Ground state of a quantum tree with five Dirichlet ends

The wires are AB, CE, EF, FI, AO, DO, DO, FO, GO of length 1; AC, CD, EG, GH of length 2. On each, the Hamiltonian is −d²/dx². At an end marked O, ψ = 0. At the vertices A to I, ψ is continuous and its outgoing slopes add up to zero. Bound the lowest level λ₁.

Bounds are rounded outwards (lower ones down, upper ones up), and the tabulated energies are rounded up. Gaps come from the printed bounds.

The total length is 17, and cutting AB, FI or GH would isolate a part from O, so rearrangement onto an interval with one free end gives λ₁ ≥ π²/1156 ≥ 0.00853.

The torsion function w solves −w″ = 1. Its vertex values, named after the vertices, obey Σ(own − neighbour's)/ℓ = Σℓ/2, summed over a vertex's wires, of lengths ℓ:

5A − 2B − C = 4
−2A + 2B = 1
−A + 4C − D − 2E = 5
−C + 5D = 4
−2C + 5E − 2F − G = 4
−2E + 6F − 2I = 3
−E + 4G − H = 5
−G + H = 2
−2F + 2I = 1

So (A, B, C, D, E, F, G, H, I) = (657, 755, 991, 355, 986, 689, 786, 1178, 787)/196.

wire | ℓ | w, with x from the first end | maximum | ∫w | ∫w²
AB | 1 | 657/196 + x − x²/2 | 3.852 at B | 3.685 | 13.60
AC | 2 | 657/196 + 363x/196 − x²/2 | 5.067 at x = 363/196 | 9.075 | 41.70
CD | 2 | 991/196 − 61x/98 − x²/2 | 5.056 at C | 7.534 | 30.18
CE | 1 | 991/196 + 93x/196 − x²/2 | 5.169 at x = 93/196 | 5.127 | 26.28
EF | 1 | 493/98 − 199x/196 − x²/2 | 5.031 at E | 4.356 | 19.17
EG | 2 | 493/98 + 24x/49 − x²/2 | 5.151 at x = 24/49 | 9.707 | 47.34
FI | 1 | 689/196 + x − x²/2 | 4.015 at I | 3.849 | 14.83
GH | 2 | 393/98 + 2x − x²/2 | 6.010 at H | 10.687 | 57.82
AO | 1 | 657/196 − 559x/196 − x²/2 | 3.352 at A | 1.759 | 4.03
DO | 1 | 355/196 − 257x/196 − x²/2 | 1.811 at D | 0.989 | 1.25
DO | 1 | 355/196 − 257x/196 − x²/2 | 1.811 at D | 0.989 | 1.25
FO | 1 | 689/196 − 591x/196 − x²/2 | 3.515 at F | 1.841 | 4.42
GO | 1 | 393/98 − 172x/49 − x²/2 | 4.010 at G | 2.088 | 5.70

For a positive function, the least value of −w″/w is a lower bound (Barta), so λ₁ ≥ 1/max w ≥ 0.1663. As a trial state, w gives λ₁ ≤ ∫w/∫w² ≈ 61.69/267.6, at most 0.2306.

A bound on λ₂ comes from the trace of the Green function. Between vertices it is the inverse R of the conductance matrix, and 196R has the lower triangle

A: 149
B: 149 345
C: 55 55 165
D: 11 11 33 85
E: 30 30 90 18 156
F: 15 15 45 9 78 137
G: 10 10 30 6 52 26 148
H: 10 10 30 6 52 26 148 540
I: 15 15 45 9 78 137 26 26 333

Setting ψ = 0 at all vertices lowers no level, and reduces Σ1/λₙ by T = Σℓ(Rᵤᵤ + Rᵤᵥ + Rᵥᵥ)/3 = (643 + 738 + 566 + 411 + 371 + 712 + 607 + 1672 + 149 + 85 + 85 + 137 + 148)/588 = 527/49. It leaves the lowest levels π²/4 and π²/4. So 1/λ₁ ≤ T + 4/π², or λ₁ ≥ 0.08960, and 1/λ₂ ≤ T + 8/π² − 1/0.2306, or λ₂ ≥ 0.138. That fails to clear 0.2306.

Grounding one more vertex (ψ = 0 there) gives a lowest level of at most λ₂. The new torsion function peaks at 5.785 for A, 5.899 for B, 56/11 for C, 100/17 for D, 13/3 for E, 5.343 for F, 4.331 for G, 4.756 for H and 5.697 for I. With G grounded it has A = 114/37, B = 265/74, C = 157/37, D = 61/37, E = 134/37, F = 104/37, H = 2, I = 245/74 and peaks on AC, so Barta gives λ₂ ≥ 0.230.

The energy of w is 61.69/267.6 ≈ 0.2305, and its variance is 17/267.6 − 0.2305² ≈ 0.0104. Temple's inequality needs λ₂ above that energy, so 0.23 is of no use with w. Each further step solves −v″ = w and replaces w by v. The table gives its energy and variance, and Temple's bound both with λ₂ ≥ 0.23 and with λ₂ ≥ 0.36, which an exact count of levels proves.

step | upper | variance | lower, with 0.23 | with 0.36 | smaller gap/upper | time so far
1 | 0.2306 | 0.0104 | no bound | 0.1502 | 35% | <1 ms
2 | 0.22518 | 0.000284 | 0.1662 | 0.2230 | 0.97% | 2 ms
3 | 0.22413 | 8.844×10⁻⁵ | 0.20906 | 0.22347 | 0.29% | 4 ms
4 | 0.223733 | 3.38×10⁻⁵ | 0.21833 | 0.22348 | 0.11% | 6 ms

With the bound on λ₂ at 1.61 times the last energy, this converges slowly. On a wire of length ℓ, a solution of energy k² is fixed by its end values, which allows an exact count. The number of levels below k² is Σ⌊kℓ/π⌋ plus the number of negative Gaussian pivots of the vertex matrix with diagonal Σ cot kℓ and off-diagonals −1/sin kℓ.

Here every kℓ is below π, so only the pivots count.

k | pivots, A to I | count
0.4727 | 4.63, 0.914, 2.70, 4.07, 2.60, 4.01, 2.54, 0.124, 0.0018 | 0
0.4728 | 4.63, 0.914, 2.70, 4.07, 2.60, 4.01, 2.54, 0.123, −0.0025 | 1

The count alone gives 0.223445 ≤ λ₁ ≤ 0.223540. The iteration's best lower bound is sharper, so in all 0.22348 ≤ λ₁ ≤ 0.223540.